Bounds on the spin states of ions of spin 1/2 and 3/2 joined by a ligand at 95°

The cluster has six orbitals and eight electrons, with model parameters in eV:
- ion A: orbital d₁ at ε = −3; U = 5
- ligand L: orbitals x and y at ε = −6; U = 4, J = 1.2
- ion B: orbitals d₁, d₂ and d₃ at ε = −9.8; U = 5, J = 0.8
Each atom has Σ εᵢnᵢ + U Σ nᵢ↑nᵢ↓, plus Kanamori's (U − 5J/2)nᵢnⱼ − 2J Sᵢ·Sⱼ + J(c†ᵢ↑c†ᵢ↓cⱼ↓cⱼ↑ + h.c.) for each pair of its orbitals. The hopping −t Σσ (c†ᵢσ cⱼσ + h.c.) has t = 1.11 for A(d₁)–L(x); t = −1.11 for B(d₁)–L(x); t = 1.01 for A(d₁)–L(y) and B(d₁)–L(y); t = 0.1 for A(d₁)–B(d₁).

E(S) is this finite model's lowest energy with total spin S, measured from −36.6 eV, the rounded minimum without hopping. Which spin is lowest, and how much of the Hilbert space does a proof need?

Bounds are rounded outwards (lower ones down, upper ones up, after a tiny safety margin that can shift even round values). Differences and percentages come from the printed numbers.

Write n(s) for an atom with n electrons and spin s. The atomic multiplets used below are
- A: 0(0) at 0; 1(1/2) at −3; 2(0) at −1
- L: 2(1) at −11.6; 2(0) at −9.2 and −6.8; 3(1/2) at −12; 4(0) at −12
- B: 2(1) at −17; 3(3/2) at −21.6; 3(1/2) at −19.2; 4(1) at −19.6; 4(0) at −18

Sort the states of spin S into classes by the multiplet on each atom. If a state's parts have lengths xₖ, then ⟨H⟩ ≥ Σ fₖxₖ² − 2Σ τₖₗxₖxₗ, where fₖ is class k's atomic energy and τₖₗ, for l < k, is the norm of the hopping between two classes. So this comparison matrix's lowest eigenvalue bounds E(S) from below. H also conserves the parity of the electron count in each of {A(d₁), L(x), L(y), B(d₁)}, B(d₂) and B(d₃), so each parity sector can have its own matrix, and E(S) is at least the least of their bounds. Numerically a lowest state lies in (even, odd, odd) for S = 1 and 2. There the matrix has 12 classes for S = 1 and four classes for S = 2.

class | A L B | f | τ to earlier rows, S = 1 | τ to earlier rows, S = 2 | x² at the bound, S = 2 | true weight
1 | 1(1/2) 4(0) 3(3/2) | 0 | – | – | 0.603 | 0.614
2 | 1(1/2) 3(1/2) 4(1) | 2 | 1.50 to 1 | 1.50 to 1 | 0.177 | 0.172
3 | 2(0) 3(1/2) 3(3/2) | 2 | 1.50 to 1, 0.100 to 2 | 1.50 to 1, 0.100 to 2 | 0.176 | 0.171
4 | 1(1/2) 4(0) 3(1/2) | 2.4 | 1.50 to 2 | no such state | – | –
5 | 1(1/2) 3(1/2) 4(0) | 3.6 | 1.50 to 4 | no such state | – | –
6 | 2(0) 2(1) 4(1) | 4.4 | 1.50 to 2, 0.866 to 3 | 1.50 to 2, 1.50 to 3 | 0.044 | 0.043
7 | 2(0) 3(1/2) 3(1/2) | 4.4 | 0.100 to 2, 1.50 to 4, 0.100 to 5, 1.23 to 6 | no such state | – | –
8 | 0(0) 4(0) 4(1) | 5 | 0.115 to 1, 2.12 to 2, 0.0817 to 4 | no such state | – | –
9 | 2(0) 2(1) 4(0) | 6 | 1.50 to 5, 1.50 to 7 | no such state | – | –
10 | 2(0) 4(0) 2(1) | 6.6 | 0.115 to 1, 1.73 to 3, 0.0817 to 4, 1.23 to 7 | no such state | – | –
11 | 2(0) 2(0) 4(1) | 6.8 | 1.50 to 2, 1.23 to 3, 0.866 to 7 | no such state | – | –
12 | 2(0) 2(0) 4(1) | 9.2 | 1.50 to 2, 1.23 to 3, 0.866 to 7 | no such state | – | –

With their entries unrounded, the matrices' lowest eigenvalues are at least −2.383 and −1.624. Next, keep all states below a cut in f. Alone they give an upper bound. Keeping their coupling to the rest, whose own block is replaced by floors from its comparison matrix, gives a lower bound. For S = 2 the cuts keep 1, 9, 12 and 15 of 15 states. The last row is a verified diagonalization, and the others took 0.3 s in all.

method | E(1) | E(2)
classes by charge alone | ≥ −2.851 | ≥ −1.675
classes by multiplet | ≥ −2.961 | ≥ −1.675
classes by multiplet and parity | ≥ −2.383 | ≥ −1.624
cut at 1 eV | [−2.383, 0.001] | [−1.624, 0.001]
cut at 3 eV | [−1.926, −1.347] | [−1.586, −1.344]
cut at 6 eV | [−1.555, −1.444] | [−1.586, −1.585]
cut at 10 eV | [−1.555, −1.554] | [−1.586, −1.585]
all states | [−1.5547, −1.5546] | [−1.5856, −1.5855]

For S = 2 the multiplet bound in the sector shown misses the last row's upper end by 0.0385 eV, or 2.4% of |E(2)|, which measures the gain from hopping. Making the true state's couplings between classes all negative changes nothing, so the slack comes from its parts not attaining the norms and floors. Finer classes needn't help: for S = 1, splitting the charge classes by multiplet lowers the bound. The ground state is a quintet, as the same diagonalization puts the spins not shown at or above −0.54 eV, and the triplet is 30.8 to 31.0 meV higher. Given its upper bound, the rows down to the cut at 6 eV already exclude the other spin shown. Comparing the bounds by multiplet and parity with each other would wrongly favour S = 1.

With every hopping scaled, the bound by multiplet and parity and a numerical eigenvector give these brackets.

factor | E(1) | E(2) | width/|E(2)|
0.25 | [−0.147, −0.135] | [−0.1374, −0.1356] | 1.3%
0.5 | [−0.614, −0.490] | [−0.5059, −0.4959] | 2.0%
1.5 | [−4.656, −2.834] | [−2.957, −2.888] | 2.4%
2 | [−7.345, −4.400] | [−4.374, −4.276] | 2.3%